Where are the electrons of Am²⁵⁺?

The americium ion Am²⁵⁺ has 70 electrons and a fixed nucleus, with H = Σᵢ(−½∇ᵢ² − 95/rᵢ) + W (continuum, nonrelativistic, atomic units), where W sums 1/rᵢⱼ over 2415 pairs. Let n count the electrons within R of the nucleus. Bound ⟨n⟩ in an exact ground state, of energy E, for R = 0.021, 0.072, 0.19, 0.54 and 0.97 bohr.

Bounds are rounded outwards (lower ones down, upper ones up). The gap and percentages come from the printed numbers.

The Hartree–Fock determinant [Xe] 4f¹⁴ 5d² ³F gives E ≤ −27458. So for any number t, a lower bound L on H + tn gives, in the ground state, t⟨n⟩ ≥ L − E ≥ L + 27458. Smearing the 70 electrons to Gaussians of width s lowers their repulsion, and their difference from a screening charge (charges q shaped like exp(−r²/a²)) has a positive Coulomb energy. Dropping that square gives Onsager's inequality W ≥ Σᵢu(rᵢ) − D, with u(r) = maxₛ[Σq erf(r/√(a² + s²))/r − 1/(√(2π)s)] and D = ΣΣqq′/√(π(a² + a′²)). That leaves independent electrons, whose lowest levels we add up. At t = 0, (q, a) = (3.3, 0.021), (12.7, 0.073), (30.4, 0.21), (23.4, 0.47) gives D ≤ 8876.67 (the unrounded sum of self-energies near 207, 881, 1756, 465 and cross terms near 623, 536, 185, 1959, 705, 1559). At a few radii, with one term for each Gaussian and the smeared electron's self-energy last, adding the terms as rounded:

r | best s | u(r) | screened charge 95 − ru
0.01 | 0.011 | 148 + 193 + 163 + 56 − 36 = 524 | 89.8
0.03 | 0.017 | 97 + 181 + 162 + 56 − 23 = 473 | 80.8
0.1 | 0.035 | 33.0 + 116.8 + 150.0 + 55.2 − 11.4 = 343.6 | 60.6
0.3 | 0.084 | 11.0 + 42.3 + 95.2 + 48.8 − 4.7 = 192.6 | 37.2
1 | 0.36 | 3.30 + 12.70 + 30.38 + 23.00 − 1.11 = 68.27 | 26.7

Lower bounds on the filled levels of −½∇² − 95/r + u are 1s² −4003.50, 2s² −724.55, 2p⁶ −704.61, 3s² −204.27, 3p⁶ −194.02, 3d¹⁰ −174.35, 4s² −70.52, 4p⁶ −65.62, 4d¹⁰ −56.30, 4f¹⁴ −43.32, 5s² −31.81, 5p⁶ −29.68, 5d² −25.77, so E ≥ −18997.40 − 8876.67 ≥ −27875. That gap, 417 or 1.5% of the upper bound's size, gets divided by t, so t can't be small, while a large t distorts the atom.

The term tn is a barrier of radius R for t > 0, which bounds the count from below, and a well for t < 0, which bounds it from above. The screening is refitted each time. The table has the best t tried from a round series, and, if that gives information, a smaller and a larger one.

R | t | L | count
0.021 | 1000 | −25975 | ≥ 1.4
0.021 | 2000 | −24289 | ≥ 1.5
0.021 | 5000 | −20877 | ≥ 1.3
0.021 | −700 | −29338 | ≤ 2.7
0.021 | −1500 | −31165 | ≤ 2.5
0.021 | −3000 | −35181 | ≤ 2.6
0.072 | 200 | −25953 | ≥ 7.5
0.072 | 500 | −23466 | ≥ 7.9
0.072 | 1000 | −20700 | ≥ 6.7
0.072 | −150 | −29461 | ≤ 13.4
0.072 | −300 | −31191 | ≤ 12.5
0.072 | −700 | −36650 | ≤ 13.2
0.19 | 70 | −25965 | ≥ 21.3
0.19 | 150 | −24023 | ≥ 22.9
0.19 | 300 | −21424 | ≥ 20.1
0.19 | −50 | −29365 | ≤ 38.2
0.19 | −100 | −30997 | ≤ 35.4
0.19 | −200 | −34719 | ≤ 36.4
0.54 | 20 | −26692 | ≥ 38.3
0.54 | 50 | −25118 | ≥ 46.8
0.54 | 100 | −23201 | ≥ 42.5
0.54 | −100 | −34441 | ≤ 69.9
0.54 | −200 | −41386 | ≤ 69.7
0.54 | −500 | −62332 | ≤ 69.8
0.97 | 20 | −26538 | ≥ 46.0
0.97 | 50 | −24772 | ≥ 53.7
0.97 | 100 | −22547 | ≥ 49.1
0.97 | −700 | −76851 | ≤ 70.6 (no information)

For the barrier of height 500 and radius 0.072, (q, a) = (2.9, 0.021), (12.6, 0.091), (33.7, 0.23), (20.7, 0.54) gives D ≤ 8002.14 and, per electron, the lower bounds 1s² −3567.05, 2s² −508.93, 2p⁶ −427.63, 3s² −164.27, 3d¹⁰ −160.14, 3p⁶ −147.88, 4s² −61.24, 4p⁶ −55.78, 4d¹⁰ −52.87, 4f¹⁴ −48.14, 5s² −29.02, 5p⁶ −26.81, 5d² −24.75, so H + tn ≥ −15463.18 − 8002.14 ≥ −23466. Hence ⟨n⟩ ≥ (−23466 + 27458)/500 ≥ 7.9.

For the well of depth 300 and radius 0.072, (q, a) = (2.9, 0.019), (14.8, 0.065), (29.7, 0.21), (22.3, 0.46) gives D ≤ 9498.33 and, per electron, the lower bounds 1s² −4261.52, 2p⁶ −920.35, 2s² −904.78, 3s² −219.86, 3p⁶ −208.01, 3d¹⁰ −207.22, 4s² −73.72, 4p⁶ −68.55, 4d¹⁰ −63.91, 4f¹⁴ −41.03, 5s² −32.84, 5p⁶ −30.64, 5d² −27.99, so H + tn ≥ −21692.44 − 9498.33 ≥ −31191. Hence ⟨n⟩ ≤ (−31191 + 27458)/(−300) ≤ 12.5.

Taking the best rows, and that the count lies between 0 and 70:

R | subshells with ⟨r⟩ < R | determinant's count | certified count | enclosed charge 95 − ⟨n⟩
0.021 | 1s | 2.0 | 1.5 to 2.5 | 92.5 to 93.5
0.072 | 1s 2s 2p | 10.0 | 7.9 to 12.5 | 82.5 to 87.1
0.19 | 1s 2s 2p 3s 3p 3d | 28.3 | 22.9 to 35.4 | 59.6 to 72.1
0.54 | 1s 2s 2p 3s 3p 3d 4s 4p 4d 4f | 60.0 | 46.8 to 69.7 | 25.3 to 48.2
0.97 | 1s 2s 2p 3s 3p 3d 4s 4p 4d 4f 5s 5p 5d | 69.0 | 53.7 to 70.0 | 25.0 to 41.3

The intervals span 50%, 46%, 44%, 38% and 24% of the determinant's counts. On average at most 16.3 electrons lie beyond 0.97 bohr.